Second-order bounds on the electron repulsion of 2-thiouracil

2-Thiouracil, C₄H₄N₂OS, is the planar ring NH–C(S)–NH–C(O)–CH–CH, numbered 1 to 6 in that order, with S7 on C2 and O8 on C4. The ring atoms lie on a circle in the yz plane, with z pointing from its centre to N1 and numbers increasing from +z towards +y, and outside bonds are radial. It has N1–C2 = 1.37, C2–N3 = 1.37, N3–C4 = 1.40, C4–C5 = 1.47, C5–C6 = 1.36, C6–N1 = 1.37, C2–S7 = 1.67, C4–O8 = 1.22, N–H = 1.01 and C–H = 1.09 Å. Ĥ is the Coulomb Hamiltonian of 10 π electrons (56 more are frozen) in 8 orbitals: π₁² π₂² π₃² π₄² π₅² of Hartree–Fock (RHF) in cc-pVDZ, and the 3 virtual π combinations closest to the STO-3G space. Its rounded integrals define a finite-basis problem, not the continuum one. Energies are in Eh, with totals counted from E(RHF) = −735.139 Eh. The Fock levels are π₁ −0.659, π₂ −0.567 (33% on N1), π₃ −0.495 (32% on N3), π₄ −0.388, π₅ −0.329 (63% on S7), π₆ 0.166 (31% on C6), π₇ 0.187 (33% on C2) and π₈ 0.368 (31% on C4). Percentages are uncertified weights of orbitals on atoms and, below, of vectors in excitations i → a of the RHF determinant (only the largest are listed).

ψ is the lowest of 1176 ¹A′ states (in Cs), and A is the electron repulsion, Σ1/r_ij over pairs of the 10 active electrons (in Eh). Operators are projected on these states. Enclose ⟨A⟩ in ψ with a width quadratic in the error of the trial states φ: configuration interaction truncated by excitation rank. A sharp floor under the second level may be used. Bounds are rounded outwards. Widths are taken from the printed bounds; other table entries, intermediate steps and diagnostics use unrounded values.

As exceptions, shares of the width and ratios quoted in the text come from the printed numbers. The bound s on the sine of φ's angle to ψ is rounded up.

On the ¹A′ states, verified factorizations give A₋ = 10 ≤ A ≤ A₊ = 13.63. The second ¹A′ level (55% π₅ → π₆), rounded down, is β = 0.211. A verified Cholesky factorization of Ĥ − β plus a rank-one term proves that only ψ lies below it (this step needs the whole matrix, and is not timed below). Let E and a be the means in φ, r = (Ĥ − E)φ, σ = ‖r‖ and f = (A − a)φ. By Temple and Eckart, the sine of φ's angle to ψ is at most s = σ/√(σ² + (β − E)²).

For x ⊥ φ, subtracting [Ĥ, |x⟩⟨φ| − |φ⟩⟨x|] from A leaves ⟨A⟩ unchanged since ψ is an eigenstate (the hypervirial theorem). In φ, the mean becomes a′ = a − 2⟨r, x⟩ and the spread ρ = ‖f − Kx‖, where K is Ĥ − E projected off φ. Splitting ψ along and across φ then puts ⟨A⟩ between a′ ∓ 2sρ + s²(A∓ − a′ ∓ 2σ‖x‖), and solving Kx ≈ f removes the term linear in s.

CISDTQ has E = −0.0616 and σ = 0.009367, so s = 0.009367/√(0.009367² + 0.2726²) ≈ 0.0344. It has a = 10.52672, ‖f‖ = 0.3996 and ⟨r, f⟩ = 9.30×10⁻⁵. On f, K has mean 0.49132 and root mean square 0.57203, so the best multiple is x = (0.49132/0.57203²) f = 1.50 f, with ρ = 0.3996×√(1 − (0.49132/0.57203)²) ≈ 0.205. With x minimizing ρ among m vectors f, Kf, …:
m | ms | ρ | ‖x‖ | a′ | 2sρ | lower | upper
0 | – | 0.400 | 0 | 10.52672 | 0.0274 | 10.498 | 10.558
1 | 5 | 0.205 | 0.600 | 10.52644 | 0.0141 | 10.511 | 10.545
2 | 16 | 0.104 | 0.922 | 10.52679 | 0.00712 | 10.519 | 10.538
4 | 27 | 0.0363 | 1.08 | 10.52659 | 0.00249 | 10.5234 | 10.5328
8 | 41 | 0.00341 | 1.12 | 10.52659 | 0.000234 | 10.5257 | 10.5306
16 | 59 | 4.93×10⁻⁵ | 1.12 | 10.52659 | 3.38×10⁻⁶ | 10.5259 | 10.5303

At m = 8 the bounds are 10.52659 − 0.000234 − 0.00118×(0.527 + 0.021) and 10.52659 + 0.000234 + 0.00118×(3.103 + 0.021). The two terms in ρ are then 9.6% of the width, against 91% at m = 0. The last x is 32% π₅ → π₇, 27% π₅ → π₆ and 7.1% π₄ → π₆, and its largest contributions to a′ − a are 1.5×10⁻⁵ (π₃² π₄² π₅ → π₆² π₇ π₈²), −1.3×10⁻⁵ (π₃ π₄² π₅² → π₆² π₇ π₈²) and −1.1×10⁻⁵ (π₂² π₃² π₄² → π₆² π₇² π₈²).

Diagonalization gives 10.5266, from which these errors are counted. Each row uses the first m within 15% of its best width (before clipping to A's range), and the last column divides its width by 0.0692, the distance from RHF's 10.5958 to the uncertified true 10.5266 (A₋ or A₊ marks a bound no better than that):
φ | dimension | σ | s | error of a | of the last a′ | width at m = 0 | m used | lower | upper | relative width
RHF | 1 | 0.235 | 0.745 | 0.069 | −0.027 | 3.0 | 1 | A₋ | 12.8 | 40
CISD | 136 | 0.0698 | 0.251 | 0.0052 | −0.0011 | 0.64 | 8 | 10.48 | 10.74 | 3.8
CISDT | 466 | 0.0635 | 0.229 | 0.0033 | −0.00098 | 0.57 | 8 | 10.48 | 10.70 | 3.2
CISDTQ | 901 | 0.00937 | 0.0344 | 0.00011 | −1.5×10⁻⁵ | 0.060 | 8 | 10.5257 | 10.5306 | 0.071
CISDTQ5 | 1126 | 0.00720 | 0.0265 | 2.0×10⁻⁵ | −9.2×10⁻⁶ | 0.045 | 8 | 10.5260 | 10.5290 | 0.043

From CISD to CISDTQ5, s falls 9.5-fold, the plain width 14-fold and the corrected one 87-fold. The RHF value, 10.59577, is first excluded by CISDTQ, and CISDTQ5 proves that correlation in this space lowers ⟨A⟩ by 0.0667 to 0.0698 Eh.